When does a Dirac level dive? Critical couplings of the softened Coulomb field (r + 4)/(r² + 4r + 16) in two dimensions

In the continuum in two dimensions (ħ = c = 1, unit mass), the radial Dirac equations are G′ + κG/r = (1 + E − V)F and F′ − κF/r = (1 − E + V)G. Here V = −ζf, with f = (r + 4)/(r² + 4r + 16). For κ = −1/2, 1/2 and −3/2, bound the ζ at which the lowest level reaches the lower continuum, E = −1. Errors are relative to that ζ.

Bounds are rounded outwards (lower ones down, upper ones up). Errors come from the printed numbers.

At E = −1, eliminating F leaves the form ∫[(G′ + κG/r)²/(ζf) + (2 − ζf)G²] dr, which is positive until the level dives. Completing the square with any y(r) gives ζ ≥ inf L, where L = (2 + y′ − 2κy/r)/((1 + y²)f). Setting the form to zero for a trial G, with averages in G², gives ζ ≤ (1 + √(1 + PK))/P, with P = ⟨f⟩ and K = ⟨(G′/G + κ/r)²/f⟩. From a simple start, and with coefficients from convex optimization, each step adds the term that does best and can be rounded and proved in interval arithmetic, with near ties going to the shorter formula. A few of the others, picked by rank, are compared with it, using unrounded and uncertified optima. The tables give L at a few radii, the lower bound's error, and the time to round and prove it. Errors are measured from the middle of a validated node count's interval.

Take κ = −1/2.
1. With y = 0.2, L = (2 + 0.2/r)/(1.04f) ≥ 8.88, tightest at r ≈ 1.0.
2. Adding r/√(25 + r²) removes 98% of the error. That gain would be 97% as large with e^(−0.2r) and 41% with ln(1 + 10r). With y = 0.006 + 0.972r/√(25 + r²), y′ + y/r = 0.006/r + 0.972(50 + r²)/(25 + r²)^(3/2) and L ≥ 9.617, tightest at r ≈ 0.62 and 2.3.
3. Adding r/(1 + r²) removes 44% of the error. That gain would be 90% as large with e^(−0.2r) and 58% with e^(−r). The constant drops out. With y = 0.975r/√(25 + r²) + 0.0085r/(1 + r²), y′ + y/r = 0.975(50 + r²)/(25 + r²)^(3/2) + 0.017/(1 + r²)² and L ≥ 9.6234, tightest at r ≈ 0.67 and 2.2.
A node count gives 9.63159 < ζ < 9.63160.
step | L(0.2) | L(0.62) | L(1.3) | L(2.3) | L(4) | error | time
1 | 11.57 | 9.12 | 8.94 | 9.71 | 11.83 | 7.8% | 20 ms
2 | 9.676 | 9.618 | 9.627 | 9.618 | 9.793 | 0.15% | 0.1 s
3 | 9.6274 | 9.6235 | 9.6274 | 9.6242 | 9.808 | 0.085% | 0.2 s
G = √r e^(−0.64r) has P ≈ 0.223731 and K = ⟨0.64²/f⟩ ≈ 1.85832, so ζ ≤ 9.79 (1.6%). G = √r e^(−0.19r²) has P ≈ 0.226916 and K = ⟨(0.38r)²/f⟩ ≈ 1.82290, so ζ ≤ 9.647 (0.16%).

Take κ = 1/2.
1. With y = −0.2, L = (2 + 0.2/r)/(1.04f) ≥ 8.8, tightest at r ≈ 1.0.
2. Adding 1/√r removes 94% of the error. That gain would be 96% as large with r/(0.5 + r). With y = 1.1 − 1.656/√r, y′ − y/r = −1.1/r + 2.484/r^(3/2) and L ≥ 10.8, tightest at r ≈ 0.68 and 2.2.
3. Adding 1/(0.5 + r) removes 55% of the error. That gain would be 84% as large with e^(−r). With y = 1.63 − 3.54/√r + 2.001/(0.5 + r), y′ − y/r = −1.63/r + 5.31/r^(3/2) − 4.002(1 + 4r)/(r(1 + 2r)²) and L ≥ 10.871, tightest at r ≈ 0.37 and 2.1.
A node count gives 10.9287 < ζ < 10.9288.
step | L(0.3) | L(1) | L(1.9) | L(2.9) | L(5) | error | time
1 | 10.3 | 8.9 | 9.3 | 10.4 | 13.3 | 19% | 20 ms
2 | 11.51 | 10.86 | 10.82 | 10.91 | 12.02 | 1.2% | 90 ms
3 | 10.879 | 10.901 | 10.873 | 10.940 | 11.657 | 0.53% | 0.3 s
G = r^(3/2) e^(−0.88r) has P ≈ 0.207787 and K = ⟨(2/r − 0.88)²/f⟩ ≈ 3.24480, so ζ ≤ 11.04 (1.0%). G = r^(5/2) e^(−1.4r) has P ≈ 0.210706 and K = ⟨(3/r − 1.4)²/f⟩ ≈ 3.36735, so ζ ≤ 10.952 (0.21%).

Take κ = −3/2.
1. With y = 0.4, L = (2 + 1.2/r)/(1.16f) ≥ 10.45, tightest at r ≈ 2.0.
2. Adding r/(100 + r²) removes 98% of the error. That gain would be 99.6% as large with ln(1 + 0.2r). With y = 0.023 + 17.38r/(100 + r²), y′ + 3y/r = 0.069/r + 34.76(200 + r²)/(100 + r²)² and L ≥ 11.125, tightest at r ≈ 1.4 and 3.4.
3. Adding ln(1 + 0.2r) removes 78% of the error. That gain would be 87% as large with 1/(10 + r). The constant drops out. With y = 5r/(100 + r²) + 0.774 ln(1 + 0.2r), y′ + 3y/r = 10(200 + r²)/(100 + r²)² + 0.774(3 ln(1 + 0.2r)/r + 1/(5 + r)) and L ≥ 11.1357, tightest at r ≈ 1.6 and 3.2.
A node count gives 11.13878 < ζ < 11.13879.
step | L(0.6) | L(1.3) | L(2) | L(3) | L(5) | error | time
1 | 14.06 | 10.88 | 10.46 | 10.94 | 13.09 | 6.2% | 20 ms
2 | 11.264 | 11.126 | 11.133 | 11.128 | 11.243 | 0.12% | 0.1 s
3 | 11.1657 | 11.1370 | 11.1365 | 11.1359 | 11.1758 | 0.028% | 0.2 s
G = r^(3/2) e^(−0.88r) has P ≈ 0.207787 and K = ⟨0.88²/f⟩ ≈ 3.79514, so ζ ≤ 11.25 (1.0%). G = r^(5/2) e^(−1.4r) has P ≈ 0.210706 and K = ⟨(1/r − 1.4)²/f⟩ ≈ 3.92342, so ζ ≤ 11.161 (0.20%).

The local and trial bounds alone prove that κ = −1/2 dives before κ = 1/2, and prove that κ = 1/2 dives before κ = −3/2.